Spectral gap of a quantum graph with 14 vertices and 18 wires

The wires are AC, BI, CD, FG, FH, IJ of length 1; AB, AL, BH, BJ, DE, GI, GN, JK of length 2; CF, DM, EH, EI of length 4. The Hamiltonian is −d²/dx², with ψ continuous and outgoing slopes that add up to zero at each vertex, so λ₁ = 0. Bound the gap λ₂. Does deleting a wire raise it or lower it?

Bounds are rounded outwards (lower ones down, upper ones up). Percentages and ratios come from the printed bounds.

Cutting AL, DM, GN or JK disconnects the graph, so rearrangement compares it only with an interval of the same length 38 (Nicaise): λ₂ ≥ π²/1444 ≥ 0.00683.

From above, take ψ linear on each wire, with A = 1, B = −2, C = 2, D = 4, E = 1, F = −2, G = −3, H = −2, I = −3, J = −3, K = −4, L = 1, M = 11, N = −4.

wire | ℓ | ∫ψ′² | ∫ψ | ∫ψ²
AB | 2 | 9/2 | −1 | 2
AC | 1 | 1 | 3/2 | 7/3
AL | 2 | 0 | 2 | 2
BH | 2 | 0 | −4 | 8
BI | 1 | 1 | −5/2 | 19/3
BJ | 2 | 1/2 | −5 | 38/3
CD | 1 | 4 | 3 | 28/3
CF | 4 | 4 | 0 | 16/3
DE | 2 | 9/2 | 5 | 14
DM | 4 | 49/4 | 30 | 724/3
EH | 4 | 9/4 | −2 | 4
EI | 4 | 4 | −4 | 28/3
FG | 1 | 1 | −5/2 | 19/3
FH | 1 | 0 | −2 | 4
GI | 2 | 0 | −6 | 18
GN | 2 | 1/2 | −7 | 74/3
IJ | 1 | 0 | −3 | 9
JK | 2 | 1/2 | −7 | 74/3
all | 38 | 40 | −9/2 | 1210/3

With its mean removed, λ₂ ≤ 40/(1210/3 − (−9/2)²/38) = 18240/183677 ≤ 0.09931.

On all such functions, ∫ψ′² − 0.096∫ψ² has the diagonal (1.84, 2.276, 2.058, 1.526, 0.68, 2.058, 1.84, 1.526, 2.494, 1.84, 0.436, 0.436, 0.122, 0.436) and the off-diagonals −1.016 for ℓ = 1, −0.532 for ℓ = 2 and −0.314 for ℓ = 4. Of its pivots 1.84, 2.12, 1.46, 0.817, 0.334, 1.87, 1.29, −0.065, 20.8, 2.13, 0.303, 0.277, 0.031, 0.034, one is negative, so these functions' gap exceeds 0.096. The rest of a general ψ vanishes at the vertices, adds its energy without a cross term, and costs at least π²/16. By Cauchy–Schwarz, 1/λ₂ ≤ 1/0.096 + 16/π², so λ₂ ≥ 0.08307. Dividing the wires into equal elements, the same two arguments give:

length | nodes | lower | upper | width/upper | time
1 | 34 | 0.08898 | 0.08980 | 0.91% | 2 ms
1/2 | 72 | 0.08909 | 0.08930 | 0.24% | 4 ms
1/4 | 148 | 0.089117 | 0.089168 | 0.057% | 20 ms
1/8 | 300 | 0.089124 | 0.089137 | 0.015% | 60 ms

On a wire of length ℓ, a solution of energy k² is fixed by its end values, which allows an exact count. The number of levels below k² is Σ⌊kℓ/π⌋ plus the number of negative Gaussian pivots of the vertex matrix with diagonal Σ cot kℓ and off-diagonals −1/sin kℓ.

Here every kℓ is below π, so only the pivots count.

k | pivots, A to N | count
0.29854 | 6.19, 7.15, 4.89, 2.75, 1.11, 6.25, 4.34, −0.285, 55.6, 7.03, 1.02, 0.946, 0.091, 2.3×10⁻⁵ | 1
0.29855 | 6.19, 7.15, 4.89, 2.75, 1.11, 6.25, 4.34, −0.285, 55.5, 7.03, 1.02, 0.946, 0.091, −0.00077 | 2

The count alone gives 0.0891261 ≤ λ₂ ≤ 0.0891322, and its lower bound is 13 times the first one.

Deleting a wire removes both a connection and some length. The same count is repeated for each wire that lies on a loop.

deleted | trial ψ at its vertices | new λ₂ ≥ | new λ₂ ≤ | change of midpoint
CF | 2, −2 | 0.076454 | 0.076455 | −14%
EI | 1, −3 | 0.077837 | 0.077838 | −13%
AB | 1, −2 | 0.060873 | 0.060875 | −32%
DE | 4, 1 | 0.058290 | 0.058291 | −35%
EH | 1, −2 | 0.081926 | 0.081927 | −8.1%
CD | 2, 4 | 0.043788 | 0.043789 | −51%
AC | 1, 2 | 0.060510 | 0.060511 | −32%
BI | −2, −3 | 0.088643 | 0.088645 | −0.54%
BJ | −2, −3 | 0.090090 | 0.090091 | +1.1%
FG | −2, −3 | 0.076332 | 0.076333 | −14%
BH | −2, −2 | 0.090278 | 0.090279 | +1.3%
FH | −2, −2 | 0.089460 | 0.089461 | +0.37%
GI | −3, −3 | 0.092111 | 0.092112 | +3.3%
IJ | −3, −3 | 0.087583 | 0.087584 | −1.7%

Among these, the largest rise is 3.3%, for GI, and the largest fall is 51%, for CD.